The order of the 1s 2ℓ levels of charges −1, −1, +3/2 with masses 1, 1, ∞ in a plane

Particles 1, 2 and 3 have charges −1, −1, +3/2 and masses 1, 1, ∞, and move in a continuous plane, with 1/r potentials. The first two are identical, with spin ½. With ħ = 1,
H = p₁²/2 + p₂²/2 − 1.5/r₁ − 1.5/r₂ + 1/r₁₂,
where r₁ and r₂ are measured from particle 3.
Without the repulsion, the lowest ³S, the second ¹S, the lowest ³P and the lowest ¹P levels coincide, in the shell 1s 2ℓ. Here S means angular momentum 0 with even parity under reflection, and P angular momentum 1. The superscripts 1 and 3 mean symmetry and antisymmetry in the positions of 1 and 2. In all these sectors the continuum starts at E∞ = −4.5, the 1s energy of the pair (1, 3). Prove in which order the levels lie, by enclosing their binding energies B = E∞ − E.

Bounds and intervals are rounded outwards (lower ends down, upper ends up). So are the percentages, which come from the printed intervals.

First-order perturbation theory, which proves no order, starts from B = 0.5000 and raises the energies by these amounts:
level | direct repulsion | exchange | B
³S | 0.5861 | −0.0621 | −0.0240
¹S | 0.5861 | 0.0621 | −0.1482
³P | 0.6910 | −0.0518 | −0.1392
¹P | 0.6910 | 0.0518 | −0.2428
It suggests the energy order ³S < ³P < ¹S < ¹P.

A proof needs an upper bound on one level to fall below a lower bound on another. Bazley's projection replaces 1/r₁₂ by the inverse of the matrix of r₁₂ on j hydrogenic states, which by Cauchy–Schwarz lowers every level. It bounds B for each level and for the next one of its sector:
level | j | B ≤ | next level's B ≤ | exponents of r₁, r₂ in its trial function
³S | 5 | 0.0945 | 0.0271 | (3, 0.56) (3.5, 3.5)
¹S | 7 | 0.0873 | 0.0260 | (3, 0.33) (3.5, 3.5)
³P | 5 | 0.0605 | 0.0267 | (3, 0.43) (3.5, 3.5)
¹P | 5 | 0.0580 | 0.0267 | (3, 0.56) (3.5, 3.5)

With ρ the bound on the next level, Temple's inequality E ≥ ⟨H⟩ − σ²/(ρ − ⟨H⟩) turns a function of small variance σ² into a lower bound, and Lehmann's method picks the best one. Rayleigh–Ritz gives the upper bound. The functions are those exponentials times angular factors and polynomials of degree up to Ω in r₁, r₂, r₁₂, with exact cusps. Some exponents were tuned beforehand with dozens of terms, which the times leave out. Brackets give the best interval for B so far, Bazley's bound included. A level is refined, up to Ω = 11 or 380 terms, only while its interval overlaps another's, and otherwise keeps its last one.
Ω = 2 (up to 5 terms, 0.04 s): ³S [0.0787, 0.0945], ¹S [0, 0.0873], ³P [0.0503, 0.0605], ¹P [0.0500, 0.0580]. In energy, this puts ³S below ³P and ¹P.
Ω = 3 (up to 15 terms, 0.1 s): ³S [0.0836, 0.0945], ¹S [0.0234, 0.0873], ³P [0.0534, 0.0605], ¹P [0.0527, 0.0580]. Nothing new is decided.
Ω = 4 (up to 37 terms, 0.3 s): ³S [0.0859, 0.0945], ¹S [0.0672, 0.0866], ³P [0.0551, 0.0605], ¹P [0.0531, 0.0580]. In energy, this puts ¹S below ³P and ¹P.
Ω = 5 (up to 73 terms, 1 s): ³S [0.0863, 0.0896], ¹S [0.0697, 0.0821], ³P [0.0557, 0.0605], ¹P [0.0533, 0.0580]. In energy, this puts ³S below ¹S.
Ω = 6 (up to 126 terms, 3 s): ³P [0.0559, 0.0595], ¹P [0.05335, 0.05398]. In energy, this puts ³P below ¹P.

So the energies obey ³S < ¹S < ³P < ¹P. Between neighbours whose order is proved, B falls by 4.8 to 23% from ³S to ¹S, 14 to 32% from ¹S to ³P and 3.4 to 11% from ³P to ¹P. First order misplaces ³P below ¹S. Upper bounds on the energies alone would have put, for example, ¹P below ¹S at Ω = 3.